A stack of three layers of electrons and holes

Fermions with the Coulomb interaction fill parallel planes, each with density 1/(πr_s²) and a neutralizing background in that plane, with no tunnelling. In Hartree units, we bound the ground-state energy per particle, ε, for d = 15, 50 and 100.

Layer | Height z | Charge | r_s | Flavours | Principal masses
1 | 0 | −1 | 50 | 2 | 2
2 | d | −1 | 60 | 1 | 1
3 | 3d | 1 | 30 | 4 | 5, 25

Bounds on ε are rounded outwards (lower ones down, upper ones up). Gaps and the trial's gain come from the printed numbers.

A layer with ν flavours has kinetic energy at least t = 1/(ν m r_s²), and its Fermi sea has the exchange energy −8/(3π√ν r_s), with m the masses' geometric mean and exchange reduced by the ellipse. From above, each layer is independently a sea, a polarized sea or a crystal (a polarized determinant of Gaussians on a triangular lattice). Let x be its share of the particles.

Layer | Share x | t | Exchange | Best state | Kinetic | Potential
1 | 36/161 | 0.000100 | −0.0120 | crystal | 0.000901 | −0.02119
2 | 25/161 | 0.000278 | −0.0141 | crystal | 0.00106 | −0.01751
3 | 100/161 | 0.0000248 | −0.0136 | crystal | 0.000961 | −0.03592
So Σxt = 0.00008 and ε ≤ −0.0288.

From below (Onsager, Lieb–Narnhofer), smear each charge of layer i, and its background, over a ball of radius Rᵢ, and let zᵢⱼ be the layers' distances. By Newton's theorem that can only lower repulsion, and leaves attraction alone if Rᵢ + Rⱼ ≤ zᵢⱼ. The smeared energy is positive, once the self-energies 3x/(5R) are added. A sheet's potential is −2πn|z|, so unsmearing the backgrounds costs xᵢ⟨|zᵢⱼ + h − h′| − zᵢⱼ⟩/r_s,j² for each ordered pair of layers, h and h′ being heights in their balls. Within a layer that's 18xR/(35r_s²). For hollow shells 3/5 and 18/35 become 1/2 and 2/3.

d = 15 | 1 | 2 | 3
R | 26.7 | 11.7 | 18.3
R/r_s | 0.53 | 0.20 | 0.61
self-energy | 0.00502 | 0.00796 | 0.02036
own background | 0.00123 | 0.00026 | 0.00650
Opposite charges about touch for 1–3 (26.7 + 18.3 ≤ 45) and 2–3 (11.7 + 18.3 ≤ 30). The overlap 1–2 (26.7 + 11.7 > 15) costs 0.00019. So ε ≥ 0.00008 − 0.03334 − 0.00799 − 0.00019, which certifies −0.0415.

d = 50 | 1 | 2 | 3
R | 49 | 54 | 32
R/r_s | 0.98 | 0.90 | 1.1
self-energy | 0.00274 | 0.00173 | 0.01165
own background | 0.00225 | 0.00120 | 0.01136
The overlap 1–2 (49 + 54 > 50) costs 0.00019. So ε ≥ 0.00008 − 0.01612 − 0.01481 − 0.00019, which certifies −0.0311.

d = 100 | 1 | 2 | 3
R | 54 | 65 | 32
R/r_s | 1.1 | 1.1 | 1.1
self-energy | 0.00248 | 0.00143 | 0.01165
own background | 0.00248 | 0.00144 | 0.01136
The overlap 1–2 costs less than 0.00001. So ε ≥ 0.00008 − 0.01556 − 0.01528 − 0.00001, which certifies −0.0308.

ε ≥ | d = 15 | d = 50 | d = 100
equal shells | −0.0417 (R = 15) | −0.0331 (R = 30) | −0.0331 (R = 30)
unequal shells | −0.0385 | −0.0323 | −0.0320
unequal balls | −0.0415 | −0.0311 | −0.0308
best gap/0.0289, the trial's gain over Σxt | 34% | 8.0% | 6.9%